Heat-bath dynamics of sequences of 5 letters with forbidden neighbours

Each site of an infinite chain holds one of a, b, c, d, e. There may be no string ce, de, ec, ed or ee. All allowed configurations have equal weight. At rate 1 each site is redrawn given all the others. Bound the generator's gap Δ in equilibrium.

All bounds are rounded outwards (lower ones down, upper ones up). The percentage width comes from the printed bounds, as does the percentage after “at least”, which is rounded down.

Minus the generator is H = Σhᵢ, with projectors hᵢ = 1 − (conditional average over site i). In each context, with a dot for that site, the odds of a:b:c:d:e are
1:1:1:1:1 in a·a a·b b·a b·b
1:1:1:1:0 in a·c a·d b·c b·d c·a c·b c·c c·d d·a d·b d·c d·d
1:1:0:0:0 in a·e b·e c·e d·e e·a e·b e·c e·d e·e
The moves connect all fillings of 2 or more sites, so only constants are invariant.

Path coupling gives Δ ≥ κ if a one-site difference between two copies always heals faster, by κ, than it spreads. The same update rule extends to forbidden configurations, so the copies may pass through those. The difference heals at rate 1, and spreads at the total variation by which it shifts a neighbour's law. When the site beyond is a, b, c, d, e, that is:
difference | either side | worst total
a/b | 0, 0, 0, 0, 0 | 0
a/c | 1/5, 1/5, 0, 0, 0 | 2/5
a/d | 1/5, 1/5, 0, 0, 0 | 2/5
a/e | 3/5, 3/5, 1/2, 1/2, 0 | 6/5
b/c | 1/5, 1/5, 0, 0, 0 | 2/5
b/d | 1/5, 1/5, 0, 0, 0 | 2/5
b/e | 3/5, 3/5, 1/2, 1/2, 0 | 6/5
c/d | 0, 0, 0, 0, 0 | 0
c/e | 1/2, 1/2, 1/2, 1/2, 0 | 1
d/e | 1/2, 1/2, 1/2, 1/2, 0 | 1
So κ = 1 − 6/5 = −1/5, which fails.

H² is H plus anticommutators, and only nearby ones can be negative. They obey {hᵢ,hⱼ} ≥ −c(hᵢ + hⱼ), with c the largest canonical correlation below 1 between the two sites, given the rest. The leading cases, one for each nonzero value:
context | joint weights | c²
a··a | [[1,1,1,1,1], [1,1,1,1,1], [1,1,1,1,0], [1,1,1,1,0], [1,1,0,0,0]] | 100x² − 21x + 1 = 0, x = (21 + √41)/200
a··c | [[1,1,1,1,0], [1,1,1,1,0], [1,1,1,1,0], [1,1,1,1,0], [1,1,0,0,0]] | 1/10
So c ≤ 0.371: H² ≥ (1 − 2c)H gives Δ ≥ 0.258.

The transfer matrix on a, b, c, d, e is [[1,1,1,1,1], [1,1,1,1,1], [1,1,1,1,0], [1,1,1,1,0], [1,1,0,0,0]]. From x²(x³ − 4x² − 2x + 4) = 0 its top eigenvalue is 4.249, with eigenvector (1, 1, 0.8892, 0.8892, 0.4707). Unrounded, these give P(a) = 0.263, P(b) = 0.263, P(c) = 0.208, P(d) = 0.208, P(e) = 0.058.

Upper bounds. A test function Σₓe^(ikx)uₓ gives Δ ≤ f/S, its Dirichlet form over its variance, per site. Below, [w] is 1 where the string w occurs and 0 elsewhere. For u = [e] at k = π, f sums probability × rate × |change|² over one direction of each move that contributes: (e→a) 0.0583 × 1/5 × 1; (e→b) 0.0583 × 1/5 × 1; (e→c) 0.0583 × 1/5 × 1; (e→d) 0.0583 × 1/5 × 1. S is the Fourier sum of the covariances at all distances, and both come from unrounded values. The best few distinct bounds from each length of string, with k the best multiple of π/2 or π/3 for each u:
u | mean | covariance at distance 0, 1, … | k | S | f | Δ ≤
[a] | 0.263 | 0.194, −0.00726, 0.00368 | π | 0.217 | 0.186 | 0.858
[e] | 0.0583 | 0.0549, −0.00339, 0.00306 | π | 0.0689 | 0.0466 | 0.677
[a] − [e] | 0.205 | 0.279, −0.0383, 0.00995 | π | 0.3827 | 0.2563 | 0.670
[c] − [e] | 0.150 | 0.244, 0.0265, 0.00573 | 0 | 0.3110 | 0.2288 | 0.736
[ae] | 0.0291 | 0.0283, −0.000848, 0.000765 | π | 0.0318 | 0.0379 | 1.20
[cc] | 0.0489 | 0.0465, 0.00912, 0.000316 | 0 | 0.0658 | 0.0907 | 1.38
Optimizing u on 2, 3, 4 sites (15, 66, 278 parameters, 0.3 s) gives Δ ≤ 0.497, 0.485, 0.485 at k = π.

Lower bounds. Let εₘ be the least nonzero level of m consecutive terms with the worst fixed boundary. Terms more than 1 apart commute, so their products are ≥ 0, and ‖h‖ ≤ 1. Squaring the block and adding its translates, as Knabe did, then gives Δ ≥ (mεₘ − 1)/(m − 1). Gosset and Mozgunov's weights j(m + 1 − j) on the terms give (25/18)(ε₃ − 3/10) at m = 3. A semidefinite program also finds a γ for which H² − γH splits into positive m-term pieces and positive distant products, so Δ ≥ γ.
m | largest matrix | εₘ ≥ | that boundary | Knabe | Gosset–Mozgunov | unknowns in the program | γ | seconds
2 | 20 | 0.6298 | a…a | 0.2596 | 0.2596 | 121 | 0.305 | 0.2
3 | 86 | 0.5566 | a…a | 0.3349 | 0.356 | 2762 | 0.473 | 6

So 0.473 ≤ Δ ≤ 0.485, a width of 2.5% of the upper bound. The level ε₃ exceeds Δ by at least 14%.